Young-diagram inequalities for the SU(3) zigzag ladder with unequal legs

For each n ∈ ℤ, the sites aₙ and bₙ have three states (colours), P swaps two sites, and

H = Σₙ [4 [P(aₙ, bₙ) + P(bₙ, aₙ₊₁)] + 2 P(aₙ, aₙ₊₁) + 3 P(bₙ, bₙ₊₁)].

Bound the ground-state energy per cell, e, in exact rationals.

Bounds and percentage ranges are rounded outwards (lower ends down, upper ends up), but values after ≈ are rounded to the nearest. The gap and percentages come from the printed bounds.

Averaged over n, let x = ⟨P(aₙ, bₙ) + P(bₙ, aₙ₊₁)⟩/2, y = ⟨P(aₙ, aₙ₊₁)⟩ and z = ⟨P(bₙ, bₙ₊₁)⟩, so that e = 8x + 2y + 3z. A block here is two groups of sites, with one coupling inside each and one between them. The sum P(A) of all swaps in a group equals Σ(column − row) over the boxes of its Young diagram, which has at most three rows and is written by row lengths. The swaps across are P(A; B) = P(A ∪ B) − P(A) − P(B), and α⊗β → γ gives the diagrams of A, B and A ∪ B. A block's lowest level, averaged over its images under the lattice's symmetries, is a linear inequality on the means, and a linear program combines these.

Single bonds give x ≥ −1, y ≥ −1 and z ≥ −1, so e ≥ −8 − 2 − 3 = −13. Such blocks of three gain nothing in x, y and z alone.

Blocks of up to four sites:
- 2P(a₁, a₂; b₁) − P(a₁, a₂) is least for [11]⊗[1] → [111], at 2(−3 + 1) − (−1) = −3, tied with [2]⊗[1] → [21], so 4x − y ≥ −3.
- P(a₁, b₂; b₁, a₂) is least for [11]⊗[2] → [211], at −2 + 1 − 1 = −2, tied with [2]⊗[11] → [211] and [2]⊗[2] → [22], so 2x + y + z ≥ −2 (the last optimum had −4).
- P(a₁, a₂, b₂; b₁) is least for [21]⊗[1] → [211], at −2 − 0 = −2, so 2x + z ≥ −2 (was −3).
Then e = (1/2)(4x − y) + (5/2)(2x + y + z) + (1/2)(2x + z) ≥ −3/2 − 5 − 1 = −15/2 = −7.5. An optimal point is x = −3/4, y = 0, z = −1/2.

Blocks of five sites:
- P(b₁, a₂, a₃, b₃; b₂) is least for [22]⊗[1] → [221], at −2 − 0 = −2, tied with [31]⊗[1] → [311], so x + z ≥ −1 (was −5/4).
Then e = (3/5)(4x − y) + (13/5)(2x + y + z) + (2/5)(x + z) ≥ −9/5 − 26/5 − 2/5 = −37/5 = −7.4. An optimal point is x = −4/5, y = −1/5, z = −1/5. Such blocks of six gain nothing in x, y and z alone.

All two-group blocks of up to six among seven consecutive sites (ordered a₁, b₁, a₂, …), with 9 unknowns, stay at −37/5.

From above, take products of antisymmetrized blocks. A swap is −1 inside one, and between blocks its mean is the chance of equal colours. Periods of 1, 2, 3 and 4 cells were searched.
- Single sites, repeated every three cells: give colour 1 to a₁, b₂, colour 2 to b₁, a₃ and colour 3 to a₂, b₃. Then x = 0, y = 0 and z = 0, so e ≤ 0.
- Pairs, repeated every three cells: antisymmetrize b₁a₂ in colours {1, 2} and a₃b₃ in colours {1, 2}; give colour 3 to a₁, b₂. Then x = (4×0 − 2×1)/6 = −1/3, y = (2×0 + 1/2)/3 = 1/6 and z = (2×0 + 1/2)/3 = 1/6, so e ≤ −11/6 ≈ −1.8333.
- Up to three sites, repeated every three cells: antisymmetrize a₁b₁a₂ in a singlet and b₂a₃b₃ in a singlet. Then x = (−4×1 + 2×1/3)/6 = −5/9, y = (−1 + 2×1/3)/3 = −1/9 and z = (2×1/3 − 1)/3 = −1/9, so e ≤ −5.

Numerically, weighted clusters of 9 sites certify e ≥ −6.220 (2 s), and a matrix-product state of bond dimension 32 certifies e ≤ −5.753 (2 s). The gap between the rational bounds −37/5 and −5 is 2.40, about 24% of the best upper bound's depth below the infinite-temperature energy of 13/3. By the numerical bounds, the rational lower bound's own error is 49 to 69% of that gap.

The matrix-product state has x = −0.645, y = −0.057 and z = −0.160 (uncertified). Its excess over −37/5, which includes its own error, is the sum of each inequality's slack times its multiplier:

inequality | slack | multiplier | product
4x − y ≥ −3 | 0.477 | 3/5 | 0.286
2x + y + z ≥ −2 | 0.493 | 13/5 | 1.282
x + z ≥ −1 | 0.195 | 2/5 | 0.078

These products, from the rounded means, add up to 1.646.

With coupling J on the z bonds, e = 8x + 2y + Jz. Other blocks then matter too:
- P(a₁, b₁, b₂, a₃; a₂) is least for [22]⊗[1] → [221], at −2 − 0 = −2, tied with [31]⊗[1] → [311], so x + y ≥ −1.
- 2P(b₁, b₂; a₂) − P(b₁, b₂) is least for [11]⊗[1] → [111], at 2(−3 + 1) − (−1) = −3, tied with [2]⊗[1] → [21], so 4x − z ≥ −3.

J | optimal x, y, z | e ≥
0 to 6 | −4/5, −1/5, −1/5 | −34/5 − (1/5)J
6 to 16 | 0, −1, −1 | −2 − J